Grand potential of free fermions on a three-dimensional net with coordination 2, 4 and 6 at T = 1/2

The infinite net has sites A, B, C and D in each cell (r₁,r₂,r₃). The bonds are A–A(0,0,1), A–B, A–D(−1,0,0), B–B(0,0,1), B–C, C–C(0,1,0), C–C(0,0,1), C–D and their translates, where a bare letter means cell 0. Spinless fermions hop with the one-particle matrix h, whose elements are −1 on every bond, at zero chemical potential. With Boltzmann's constant 1, bound W = −T ln 2 − Ω, where Ω is the grand potential per site.

Bounds are rounded outwards (lower ones down, upper ones up), and the gaps between them come from the printed numbers.

Over h's eigenvalues ε, Ω = ⟨ε⟩/2 − T⟨ln 2cosh(ε/2T)⟩. So W is the mean of g(x) = (1/2) ln cosh(√x) over the spectrum of x = h². As a sum of T ln(1 + x/ν²) over Matsubara frequencies ν, g has derivatives of alternating sign. The absolute entries of h map the site weights (1, 1, 2, 1) to (4, 5, 10, 3), at most 5 times as much, so x ≤ 25.

Summing the squares in a row of hᵏ gives the diagonal of h²ᵏ.
At A, h²: 4×1² = 4; h⁴: 4² + 2×2² + 6×1² = 30; h⁶: 9² + 2×8² + 5² + 4×3² + 2×2² + 10×1² = 288; h⁸: 30² + 2×23² + 18² + 2×13² + 12² + 2×10² + 2×6² + 6×4² + 10×3² + 18×1² = 3240.
At B, h²: 4×1² = 4; h⁴: 4² + 4×2² + 6×1² = 38; h⁶: 11² + 3×9² + 8×3² + 4×2² + 10×1² = 462; h⁸: 38² + 2×31² + 2×23² + 2×20² + 2×16² + 12² + 10² + 4×6² + 12×4² + 12×3² + 16×1² = 6440.
At C, h²: 6×1² = 6; h⁴: 6² + 6×2² + 12×1² = 72; h⁶: 2×14² + 2×13² + 11² + 7² + 16×3² + 6×2² + 16×1² = 1084; h⁸: 72² + 4×38² + 2×31² + 2×25² + 2×22² + 2×20² + 18² + 2×16² + 2×14² + 12² + 10×6² + 18×4² + 18×3² + 20×1² = 18102.
At D, h²: 2×1² = 2; h⁴: 2² + 8×1² = 12; h⁶: 7² + 5² + 10×2² + 12×1² = 126; h⁸: 2×16² + 2×14² + 2×12² + 3×10² + 20×3² + 6×2² + 18×1² = 1714.

For k = 0, 1, …, the moments mₖ = ⟨xᵏ⟩ begin 1, 4, 38, 490, 7374, 121904, 2143160, 39290171. The means of (25 − x)xᵏ begin 21, 62, 460, 4876, 62446, 904440.

A Gauss, Radau or Lobatto rule replaces the spectrum by a few weighted nodes with the same moments up to order K, fixing none, one or both ends of x's range as nodes. The others are the roots of a polynomial that is orthogonal under the weight which vanishes at those ends. The rule integrates a Hermite interpolant of g, whose remainder has one sign, so rules with a node at 0 give lower bounds and the others upper bounds.
K = 1: Lobatto gives (21/25) g(0) + (4/25) g(25), so W ≥ 0.344.
   Gauss gives g(4), so W ≤ 0.663.
K = 2: Radau gives (11/19) g(0) + (8/19) g(19/2), so W ≥ 0.503.
   Radau gives (441/463) g(62/21) + (22/463) g(25) ≈ 0.5033 + 0.1023, so W ≤ 0.606.
K = 3: Lobatto gives 0.5057 g(0) + 0.47533 g(230/31) + 0.018936 g(25) ≈ 0 + 0.4836 + 0.0408, so W ≥ 0.524.
   Gauss, from the roots of 11x² − 169x + 258, gives 0.8087 g(1.719) + 0.1913 g(13.64) ≈ 0.2782 + 0.2870, so W ≤ 0.566.
K = 4: Radau, from the roots of 129x² − 2719x + 10028, gives 0.4043 g(0) + 0.4952 g(4.766) + 0.1005 g(16.31) ≈ 0 + 0.372 + 0.168, so W ≥ 0.540.
   Radau, from the roots of 1454x² − 18469x + 22678, gives 0.7482 g(1.377) + 0.2432 g(11.32) + 0.008631 g(25) ≈ 0.214 + 0.325 + 0.019, so W ≤ 0.558.
K = 5: Lobatto, from the roots of 22678x² − 407173x + 1237446, gives 0.3612 g(0) + 0.4943 g(3.876) + 0.1400 g(14.08) + 0.004506 g(25) ≈ 0 + 0.3200 + 0.2142 + 0.0097, so W ≥ 0.5439.
   Gauss, from the roots of 4054x³ − 110579x² + 701243x − 589430, gives 0.654576 g(0.98928) + 0.289659 g(8.066) + 0.0557648 g(18.221) ≈ 0.14063 + 0.31143 + 0.09970, so W ≤ 0.5518.

Gaps are relative to the last row's midpoint, W ≈ 0.549, and some odd K are skipped.
K | W ≥ | W ≤ | gap/W
6 | 0.5471 | 0.5506 | 0.64%
7 | 0.5477 | 0.5494 | 0.31%
8 | 0.54839 | 0.54912 | 0.13%
10 | 0.54865 | 0.54882 | 0.031%
12 | 0.548711 | 0.548750 | 0.0071%
14 | 0.5487245 | 0.5487336 | 0.0017%
These rules and 14 exact moments took 0.5 s. The high-temperature series begins 1 − 19/12 + 49/9 − 20893/840 ≈ −20.01, with growing terms. At K = 8, knowing only x ≤ 50 gives W ≤ 0.54926, and having no ceiling W ≤ 0.54938, which multiply the gap by 1.2 and 1.4.

Now reverse the hopping's sign on the C–C(0,0,1) and C–D bonds.
At A, h²: 4×1² = 4; h⁴: 4² + 2×2² + 6×1² = 30; h⁶: 9² + 2×8² + 5² + 2×3² + 12×1² = 264.
At B, h²: 4×1² = 4; h⁴: 4² + 2×2² + 6×1² = 30; h⁶: 9² + 3×7² + 2×3² + 2×2² + 16×1² = 270.
At C, h²: 6×1² = 6; h⁴: 6² + 4×2² + 12×1² = 64; h⁶: 2×13² + 2×12² + 2×7² + 8×3² + 4×2² + 24×1² = 836.
At D, h²: 2×1² = 2; h⁴: 2² + 8×1² = 12; h⁶: 7² + 5² + 6×2² + 12×1² = 110.
The moments become 1, 4, 34, 370, 4630, 63964, …, first differing at m₂. With the same K for both models, it takes K = 5 to prove that this lowers Ω, by W ≥ 0.5548 against the old bound, W ≤ 0.5518.